Local-energy lower bounds in the S sector of charges −1, −1, +2 with masses 6, 1, 1

Particles 1, 2 and 3 have charges −1, −1, +2 and masses 6, 1, 1, and move in continuous space. With ħ = 1,
H = p₁²/12 + p₂²/2 + p₃²/2 − 2/r₁ − 2/r₂ + 1/r₁₂,
where r₁ and r₂ are measured from particle 3 and p₃ = −p₁ − p₂.
The S sector has L = 0 and even parity. Its continuum starts at E∞ = −12/7, the 1s energy of the pair (1, 3), whose reduced mass is 6/7. Bound the bottom E₁ of its spectrum from below without knowing any higher level, with gaps relative to the binding energy B = E∞ − E₁.

Bounds and the final range are rounded outwards (lower ends down, upper ends up). Gaps come from the printed numbers.

Barta's inequality. Take φ = exp(−S), which needn't be normalizable. Writing ψ = φf gives ⟨H⟩ = ∫ |φ|² Σᵢ|∇ᵢf|²/(2mᵢ) + ⟨Hφ/φ⟩, so E₁ is at least the infimum of the local energy Hφ/φ = V + Σᵢ(ΔᵢS − |∇ᵢS|²)/(2mᵢ). The poles of the potential V cancel if S's slope in each distance is exactly that pair's reduced mass times its attraction, here (6/7) × 2, 0.5 × 2 and −(6/7) × 1. That gives S₀ = (12/7)r₁ + r₂ − (6/7)r₁₂ and, with θᵢ the angle at particle i,
Hφ/φ = −22/7 + (12/49) cos θ₁ + (6/7) cos θ₂ − (12/7) cos θ₃.
This is least on a straight line, since a stationary triangle would need all three cosines' coefficients to share a strict sign. With particle 1, 2 or 3 in the middle it is −208/49, −268/49 or −16/49, so E₁ ≥ −268/49. Dropping the repulsion and p₃² gives −14, which is worse. From above, 140 Hylleraas terms give E₁ ≤ −2.1268, which sets the scale B ≈ 0.4125.

Cubic corrections. Take S = S₀ + P/(ℓ² + r₁² + r₂²) with ℓ = 2, where the cubic P leaves those slopes unchanged wherever two particles meet. Hφ/φ is concave in P, so the best P solves a convex problem. Its terms were dropped one at a time, always the one least missed on a sample of triangles. The table admits them in the reverse order, and gives the best bound so far:
term added | E₁ ≥ | gap/B
r₁₂² | −268/49 | 8.1
r₁(r₂² − r₁₂²) | −4.25 | 5.1
r₂³ | −4.02 | 4.6
r₂(r₁² − r₁₂²) | −3.89 | 4.3
r₁³ | −3.87 | 4.2
r₁₂³ | −3.77 | 4.0
[r₁r₂(r₁ + r₂ − r₁₂) + r₁₂(r₁² + r₂²)/2] | −3.29 | 2.8
r₁² | −3.22 | 2.7
r₂² | −3.17 | 2.5
r₁₂(r₁² − r₂²) | −3.13 | 2.4
With all the terms, ℓ = 0.3 gives −3.85, ℓ = 0.8 gives −3.4, ℓ = 4 gives −3.47 and ℓ = 9 gives −4.36.

Certificates. Clearing denominators turns Hφ/φ − E into a polynomial of degree 11, and its Bernstein coefficients are checked to be nonnegative on boxes of size and shape that cover all triangles, however large. With P's coefficients rounded, which can cost a little,
P = 1.6r₁₂² − 0.64r₁(r₂² − r₁₂²) proves E₁ ≥ −4.27;
P = 2.4r₁₂² − 0.52r₁³ − 0.22r₂³ − 0.13r₁₂³ − 0.28r₁(r₂² − r₁₂²) − 0.21r₂(r₁² − r₁₂²) proves E₁ ≥ −3.82;
P = 0.994r₁² + 0.337r₂² + 2.46r₁₂² − 1.32r₁³ − 0.936r₂³ − 0.898r₁₂³ − 1.17r₁(r₂² − r₁₂²) − 1.23r₂(r₁² − r₁₂²) + 1.45[r₁r₂(r₁ + r₂ − r₁₂) + r₁₂(r₁² + r₂²)/2] proves E₁ ≥ −3.18. On a few triangles, the local energy of S₀ compares as follows with that for the last P, whose three parts use the unrounded slopes:
r₁, r₂, r₁₂ | Hφ/φ for S₀ | S's three slopes | V | terms linear in S | quadratic term | Hφ/φ
0.7, 1.4, 0.7 | −4.2 | 1.72, 0.528, 0.0788 | −2.9 | 3.7 | −2.9 | −2.1
0.7, 1.4, 2.1 | −0.3 | 1.81, 0.682, 0.612 | −3.81 | 3.53 | −1.96 | −2.24
0.7, 3.5, 4.2 | −0.3 | 1.88, 0.0421, 0.449 | −3.19 | 3.11 | −2.25 | −2.33
1.4, 0.7, 0.7 | −5.5 | 1.16, 0.960, 0.0696 | −2.86 | 3.90 | −2.77 | −1.73
1.4, 2.1, 2.8 | −1.8 | 1.37, 0.275, 0.748 | −2.02 | 0.75 | −1.71 | −2.98
1.4, 7, 7 | −2.4 | 1.78, −0.0590, 0.392 | −1.6 | 1.4 | −1.9 | −2.1
3.5, 1.4, 2.8 | −4.3 | 0.268, 0.996, 0.704 | −1.6 | 1.7 | −1.3 | −1.2
4.2, 5.6, 7 | −2.3 | 1.05, 0.238, 0.446 | −0.7 | 0.1 | −1.0 | −1.6

What holds the cubic bound down at ℓ = 2. The dual optimum (uncertified) is a distribution over the triangles where Hφ/φ is least. Each row merges nearby triangles and shows the heaviest:
weight | r₁, r₂, r₁₂
45% | 1.18, 1.56, 2.29
23% | 0.528, 0.528, ≈ 0 (flat)
13% | infinitely large, as 1.00 : 1.00 : ≈ 0 (flat)
10% | ≈ 0, 1.23, 1.23 (flat)
4% | infinitely large, as 1.00 : ≈ 0 : 1.00 (flat)
3% | 1.23, ≈ 0, 1.23 (flat)
2% | all others

Higher degrees. Take S = S₀ + P/(ℓ² + r₁² + r₂²)ⁿ, with P of degree 2n + 1 and ℓ from a coarse scan:
n | coefficients | ℓ | E₁ ≥ | gap/B | seconds
1 | 10 | 2 | −3.13 | 2.4 | 0.7
2 | 40 | 2 | −2.258 | 0.32 | 3
3 | 98 | 1 | −2.1477 | 0.051 | 30
So −2.1477 ≤ E₁ ≤ −2.1268. The binding energy lies between 0.4125 and 0.4335.